Partition function of an Ising spin glass on a small-world ring

Spins σ = ±1 on sites a to k have H = −ΣJσσ′ over 17 bonds.
J = 1: ae, bk, de, dg, dh, fg, gh, jk
J = −1: ab, af, ak, bc, cd, ef, hi, hj, ij
Bound ln Z at kT = 1.

Bounds are rounded outwards (lower ones down, upper ones up), and the gaps between them come from the printed numbers.

As a trial state, keep only the tree ab, af, ak, bc, cd, dg, ef, gh, ij, jk. Correlations multiply along it, with t = tanh(1) = 0.7616, so the other bonds' J⟨σσ⟩ are: ae via f, t²; bk via a, t²; de via cbaf, −t⁵; dh via g, t²; fg via abcd, t⁵; hi via gdcbakj, t⁸; hj via gdcbak, −t⁷. Gibbs–Bogoliubov adds (3t² − t⁷ + t⁸)/T to 11 ln 2 + 10 ln cosh(1), so ln Z ≥ 13.667. Retuning the tree's correlations gives 14.272, with dg moving most, to 0.99.

If a random tree contains each bond with probability ρ, then H is the mean of tree models with couplings J/ρ, and convexity bounds ln Z from above. With the two trees
ab, ak, bc, cd, dg, dh, ef, fg, hi, hj
ae, af, bc, bk, cd, de, fg, gh, ij, jk
equally likely, ln Z ≤ 11 ln 2 + 7 ln cosh(2) + 3 ln cosh(1) ≤ 18.201. Over all 3,453 spanning trees, ρ is the effective resistance: it runs from about 0.51 on dg to about 0.70 on bc. The unrounded values give 18.042.

Any n sites can hold Σρ ≤ n − 1, and within that limit the best ρ evens out |J|/ρ. The densest part is the whole graph, with Σ|J| = 17 for ten tree bonds. So ln Z ≤ 11 ln 2 + 10 ln cosh(17/10) ≤ 18.022, whatever the signs.

Splitting Z by the relative signs of some spins merges them into one, which feels the sum of their fields. Each line bounds one branch's ln Z with its own best ρ, after any constant ΣJσσ′/T among the merged spins.
h = i: field d + g − 2j; −1 + 10 ln 2 + ln cosh(2) + 8 ln cosh(7/4) ≤ 15.9494
h = −i: field d + g; 1 + 10 ln 2 + 8 ln cosh(13/8) + ln cosh(1) ≤ 16.1245
h = i = g: field 2d + f − 2j; 9 ln 2 + 2 ln cosh(2) + 6 ln cosh(11/6) ≤ 15.881
h = i = −g: field −f − 2j; −2 + 9 ln 2 + ln cosh(2) + 5 ln cosh(8/5) + 2 ln cosh(3/2) ≤ 12.009
h = −i = g: field 2d + f; 2 + 9 ln 2 + ln cosh(2) + 6 ln cosh(5/3) + ln cosh(1) ≤ 16.049
h = −i = −g: field −f; 9 ln 2 + 6 ln cosh(3/2) + 2 ln cosh(1) ≤ 12.239
h = i = g = e: field a + 3d − 2j; 8 ln 2 + ln cosh(3) + ln cosh(2) + 4 ln cosh(7/4) + ln cosh(1) ≤ 13.960
h = i = g = −e: field −a + d + 2f − 2j; 8 ln 2 + 5 ln cosh(2) + 2 ln cosh(3/2) ≤ 13.882
h = i = −g = e: field a + d − 2f − 2j; −2 + 8 ln 2 + 5 ln cosh(2) + 2 ln cosh(3/2) ≤ 11.882
h = i = −g = −e: field −a − d − 2j; −2 + 8 ln 2 + ln cosh(2) + 3 ln cosh(5/3) + 2 ln cosh(3/2) + ln cosh(1) ≤ 10.041
h = −i = g = e: field a + 3d; 2 + 8 ln 2 + ln cosh(3) + 4 ln cosh(3/2) + 2 ln cosh(1) ≤ 14.144
h = −i = g = −e: field −a + d + 2f; 2 + 8 ln 2 + 2 ln cosh(2) + 4 ln cosh(3/2) + ln cosh(1) ≤ 14.051
h = −i = −g = e: field a + d − 2f; 8 ln 2 + 2 ln cosh(2) + 4 ln cosh(3/2) + ln cosh(1) ≤ 12.051
h = −i = −g = −e: field −a − d; 8 ln 2 + 2 ln cosh(3/2) + 3 ln cosh(4/3) + 2 ln cosh(1) ≤ 10.246
The table sums Z over these branches and those of further splits, giving each its own retuned tree for the lower bound. The spins are picked greedily for the upper bound, in an untimed search. Gaps are relative to ln Z − 11 ln 2, which by enumeration is 7.006.
spins merged | ln Z ≥ | ln Z ≤ | gap | time
hi | 14.400 | 16.734 | 33% | 0.08 s
hig | 14.455 | 16.683 | 32% | 0.2 s
hige | 14.514 | 15.473 | 14% | 0.3 s
higek | 14.582 | 15.311 | 10% | 0.4 s
higekc | 14.630 | 14.668 | 0.54% | 0.4 s
higekca | 14.631 | 14.632 | 0.014% | 0.1 s

Of four rings of 3 bonds, hij is frustrated; of one ring of 4 bonds, that one is frustrated. Enumeration gives the levels −13 (×2), −11 (×14), −9 (×48), −7 (×106), … and ln Z = 14.631. Bethe's choice ρ = 1 gives 14.999, which the bounds already show to be too high. At other temperatures, without branching, ln Z is bounded as follows.
T | tree ≥ | exact | reweighted ≤
4 | 7.99 | 8.17 | 8.51
2 | 9.31 | 9.74 | 10.88
1/2 | 26.76 | 26.82 | 34.71
1/4 | 52.69 | 52.70 | 68.70